The scattering length of the potential e^(−r) + e^(−5r) in the s wave, bounded by its Born series

In the continuum in three dimensions, H = −∇² + g v(r) (ħ = 1, mass ½), with v(r) = e^(−r) + e^(−5r). At zero energy and ℓ = 0 the radial function R approaches 1 − a/r. How tightly do N Born terms confine a at g = −1.13 and g = 4, and what changes with v multiplied by e^(−r)?

Bounds are rounded outwards (lower ones down, upper ones up), as is the limit on the eigenvalues x, but coefficients in formulas go to the nearest. Percentages, except shares of μ, come from the printed numbers.

Expand r R = Σ(−g)ⁿfₙ from the free solution f₀ = r. Later orders are bounded and solve −fₙ₊₁″ = v fₙ with fₙ₊₁(0) = 0. Then a = m₀g − m₁g² + m₂g³ − …, with mₙ = fₙ₊₁(∞).

v f₀ = r e^(−r) + r e^(−5r)
f₁ = 252/125 − (2 + r)e^(−r) − (2/125 + r/25)e^(−5r)
m₀ = 252/125 = 2.016
v f₁ = 252e^(−r)/125 − (2 + r)e^(−2r) + 252e^(−5r)/125 − (252/125 + 26r/25)e^(−6r) − (2/125 + r/25)e^(−10r)
f₂ = 21613/16875 − 252e^(−r)/125 + (3/4 + r/4)e^(−2r) − 252e^(−5r)/3125 + (443/6750 + 13r/450)e^(−6r) + (3/12500 + r/2500)e^(−10r)
m₁ = 21613/16875 ≈ 1.280770
m₂ ≈ 0.8896680, m₃ ≈ 0.6261339, m₄ ≈ 0.4416956, m₅ ≈ 0.3117259, m₆ ≈ 0.2200192

These are moments of a positive measure μ on the eigenvalues x of the Birman–Schwinger kernel K = √v (−∇²)⁻¹ √v, and a = ∫ g dμ/(1 + gx). Here Tr K = 26/25 = 1.04 and Tr K² = 2942/5625 ≈ 0.52302, which exceeds each x², so 0 < x < 1/1.38. For g > −1.38, Jensen's inequality for dμ shows that (252g/125)/(1 + 21613g/34020) is below a for repulsion and above it for attraction. For x dμ it gives a ≤ 252g/125 − (21613g²/16875)/(1 + 0.694635g). For (1 − 1.38x)dμ, whose mean is (m₁ − 1.38m₂)/(m₀ − 1.38m₁) ≈ 0.213363, it gives a ≥ 0.352255g/(1 + 0.213363g) + 1.66374g/(1 + 50g/69). With m₀m₂ − m₁² ≈ 0.15320, m₀m₃ − m₁m₂ ≈ 0.12283 and m₁m₃ − m₂² ≈ 0.010425, the two-point Gauss rule sharpens the first formula to (252g/125 + 0.335546g²)/(1 + 0.801744g + 0.0680466g²). Decimals are shown rounded, while these formulas, the Born sums and the bounds use unrounded ones. The tables use such rules for N moments, fixing nodes at the ends of the range as needed (Radau, Lobatto), and gaps are relative to a as found by direct integration.

At g = −1.13 the sector has no bound state, since 1.13 < 1.38:
N | Born sum | lower | upper | gap
1 | −2.278 | −12.6 | −2.2 | 102%
2 | −3.913 | −11.4 | −8.0 | 33%
3 | −5.197 | −10.91 | −9.88 | 10%
4 | −6.218 | −10.64 | −10.223 | 4.1%
5 | −7.032 | −10.290 | −10.23732 | 0.51%
6 | −7.681 | −10.2411 | −10.238036 | 0.030%
7 | −8.199 | −10.238116 | −10.23805149 | 0.00063%
Direct integration (uncertified) gives −10.23805188, so the four-term sum misses by 39% and the Gauss rule by 0.15%.

At g = 4 the series diverges, its radius being below m₀/m₁ ≈ 1.574:
N | Born sum | lower | upper | gap
1 | 8.064 | 2.06 | 8.07 | 236%
2 | −12.43 | 2.27 | 2.81 | 21%
3 | 44.51 | 2.467 | 2.641 | 6.8%
4 | −115.8 | 2.5365 | 2.593 | 2.2%
5 | 336.5 | 2.5388 | 2.5445 | 0.22%
6 | −940.3 | 2.543402 | 2.54415 | 0.029%
7 | 2664 | 2.543418 | 2.5434608 | 0.0017%
Direct integration (uncertified) gives 2.5434564, so the upper bound has 88% of the slack at N = 4.

With v multiplied by e^(−r):
v f₀ = r e^(−2r) + r e^(−6r)
f₁ = 7/27 − (1/4 + r/4)e^(−2r) − (1/108 + r/36)e^(−6r)
m₀ = 7/27 ≈ 0.2592593
v f₁ = 7e^(−2r)/27 − (1/4 + r/4)e^(−4r) + 7e^(−6r)/27 − (7/27 + 5r/18)e^(−8r) − (1/108 + r/36)e^(−12r)
f₂ = 5393/124416 − 7e^(−2r)/108 + (3/128 + r/64)e^(−4r) − 7e^(−6r)/972 + (71/13824 + 5r/1152)e^(−8r) + (1/10368 + r/5184)e^(−12r)
m₁ = 5393/124416 ≈ 0.04334651
m₂ ≈ 0.007966251, m₃ ≈ 0.001485269
Now Tr K = 5/18 ≈ 0.27778 and Tr K² = 191/5184 ≈ 0.036844, so 0 < x < 1/5.2. For g > −5.2, 0.0480378g/(1 + 0.0567678g) + 0.211221g/(1 + 5g/26) ≤ a ≤ 7g/27 − (5393g²/124416)/(1 + 0.183781g). At g = −1.13 that is −0.362952 ≤ a ≤ −0.362819, around the integrated −0.36287698, a gap of 0.037% instead of 10%. The Gauss rule (7g/27 + 0.0119542g²)/(1 + 0.213303g + 0.00493592g²) gives a ≤ −0.36287643. Numerically, the largest x is 1/5.346 instead of 1/1.417, and its share of μ 87% instead of 88%.